When does a Dirac level dive? Critical couplings of the softened Coulomb field 1/(r⁴ + 0.0001)^(1/4)

In the continuum in three dimensions (ħ = c = 1, unit mass), the radial Dirac equations are G′ + κG/r = (1 + E − V)F and F′ − κF/r = (1 − E + V)G. Here V = −ζf, with f = 1/(r⁴ + 0.0001)^(1/4). For κ = −1, 1 and −2, bound the ζ at which the lowest level reaches the lower continuum, E = −1. Errors are relative to that ζ.

Bounds are rounded outwards (lower ones down, upper ones up). Errors come from the printed numbers.

At E = −1, eliminating F leaves the form ∫[(G′ + κG/r)²/(ζf) + (2 − ζf)G²] dr, which is positive until the level dives. Completing the square with any y(r) gives ζ ≥ inf L, where L = (2 + y′ − 2κy/r)/((1 + y²)f). Setting the form to zero for a trial G, with averages in G², gives ζ ≤ (1 + √(1 + PK))/P, with P = ⟨f⟩ and K = ⟨(G′/G + κ/r)²/f⟩. From a simple start, and with coefficients from convex optimization, each step adds the term that does best and can be rounded and proved in interval arithmetic, with near ties going to the shorter formula. A few of the others, picked by rank, are compared with it, using unrounded and uncertified optima. The tables give L at a few radii, the lower bound's error, and the time to round and prove it. Errors are measured from the middle of a validated node count's interval.

Take κ = −1.
1. With y = 0.9, L = (2 + 1.8/r)/(1.81f) ≥ 1.21, tightest at r ≈ 0.16.
2. Adding e^(−5r) removes 87% of the error. That gain would be 95% as large with ln(1 + 10r) and 60% with r/√(1 + r²). With y = 1.29 − 1.29e^(−5r), y′ + 2y/r = 2.58/r + 1.29(5 − 2/r)e^(−5r) and L ≥ 1.507, tightest at r ≈ 0.12 and 0.42.
A node count gives 1.54992 < ζ < 1.54993.
step | L(0.04) | L(0.1) | L(0.22) | L(0.47) | L(1) | error | time
1 | 2.61 | 1.31 | 1.25 | 1.51 | 2.10 | 22% | 20 ms
2 | 1.810 | 1.519 | 1.529 | 1.509 | 1.744 | 2.8% | 70 ms
G = r e^(−5.3r) has P ≈ 4.51609 and K = ⟨5.3²/f⟩ ≈ 8.12055, so ζ ≤ 1.581 (2.0%). G = r^(3/2) e^(−7.2√r) has P ≈ 4.16845 and K = ⟨(0.5/r − 3.6/√r)²/f⟩ ≈ 7.00735, so ζ ≤ 1.5585 (0.55%).

Take κ = 1.
1. With y = −0.9, L = (2 + 1.8/r)/(1.81f) ≥ 1.21, tightest at r ≈ 0.15.
2. Adding 1/r removes 86% of the error. That gain would be 99.7% as large with r/(0.01 + r). With y = 0.05 − 0.162/r, y′ − 2y/r = −0.1/r + 0.486/r² and L ≥ 1.7, tightest at r ≈ 0.092 and 0.37.
3. Adding r e^(−5r) removes 55% of the error. That gain would be 83% as large with e^(−r). With y = 0.28 − 0.156/r − 31r e^(−5r)/11, y′ − 2y/r = −0.56/r + 0.468/r² + 31(1 + 5r)e^(−5r)/11 and L ≥ 1.743, tightest at r ≈ 0.12 and 0.51.
A node count gives 1.7781 < ζ < 1.7782.
step | L(0.03) | L(0.093) | L(0.19) | L(0.4) | L(1) | error | time
1 | 3.43 | 1.36 | 1.23 | 1.44 | 2.10 | 32% | 20 ms
2 | 1.822 | 1.700 | 1.758 | 1.702 | 2.356 | 4.4% | 0.2 s
3 | 1.956 | 1.761 | 1.755 | 1.749 | 2.000 | 2.0% | 0.1 s
G = r² e^(−7.3r) has P ≈ 3.51976 and K = ⟨(3/r − 7.3)²/f⟩ ≈ 8.35748, so ζ ≤ 1.852 (4.2%). G = r⁴ e^(−19r^(1/3)) has P ≈ 3.35737 and K = ⟨(5/r − 19/(3r^(2/3)))²/f⟩ ≈ 7.16758, so ζ ≤ 1.790 (0.67%).

Take κ = −2.
1. With y = 0.9, L = (2 + 3.6/r)/(1.81f) ≥ 2.23, tightest at r ≈ 0.18.
2. Adding r/(0.2 + r) removes 89% of the error. That gain would be 98% as large with e^(−5r). The constant drops out. With y = 1.73r/(0.2 + r), y′ + 4y/r = 43.25(1 + 4r)/(1 + 5r)² and L ≥ 2.489, tightest at r ≈ 0.16 and 0.43.
A node count gives 2.52257 < ζ < 2.52258.
step | L(0.06) | L(0.13) | L(0.24) | L(0.46) | L(1) | error | time
1 | 3.53 | 2.30 | 2.27 | 2.50 | 3.09 | 12% | 20 ms
2 | 3.000 | 2.502 | 2.496 | 2.491 | 2.601 | 1.3% | 40 ms
G = r² e^(−9.2r) has P ≈ 4.31955 and K = ⟨9.2²/f⟩ ≈ 23.3304, so ζ ≤ 2.568 (1.8%). G = r⁴ e^(−20r^(1/3)) has P ≈ 3.84073 and K = ⟨(2/r − 20/(3r^(2/3)))²/f⟩ ≈ 19.4918, so ζ ≤ 2.5282 (0.22%).

The local and trial bounds alone prove that κ = −1 dives before κ = 1, and prove that κ = 1 dives before κ = −2. With ζ = Z/137, they put the critical charge for κ = −1 between 206.4 and 213.6.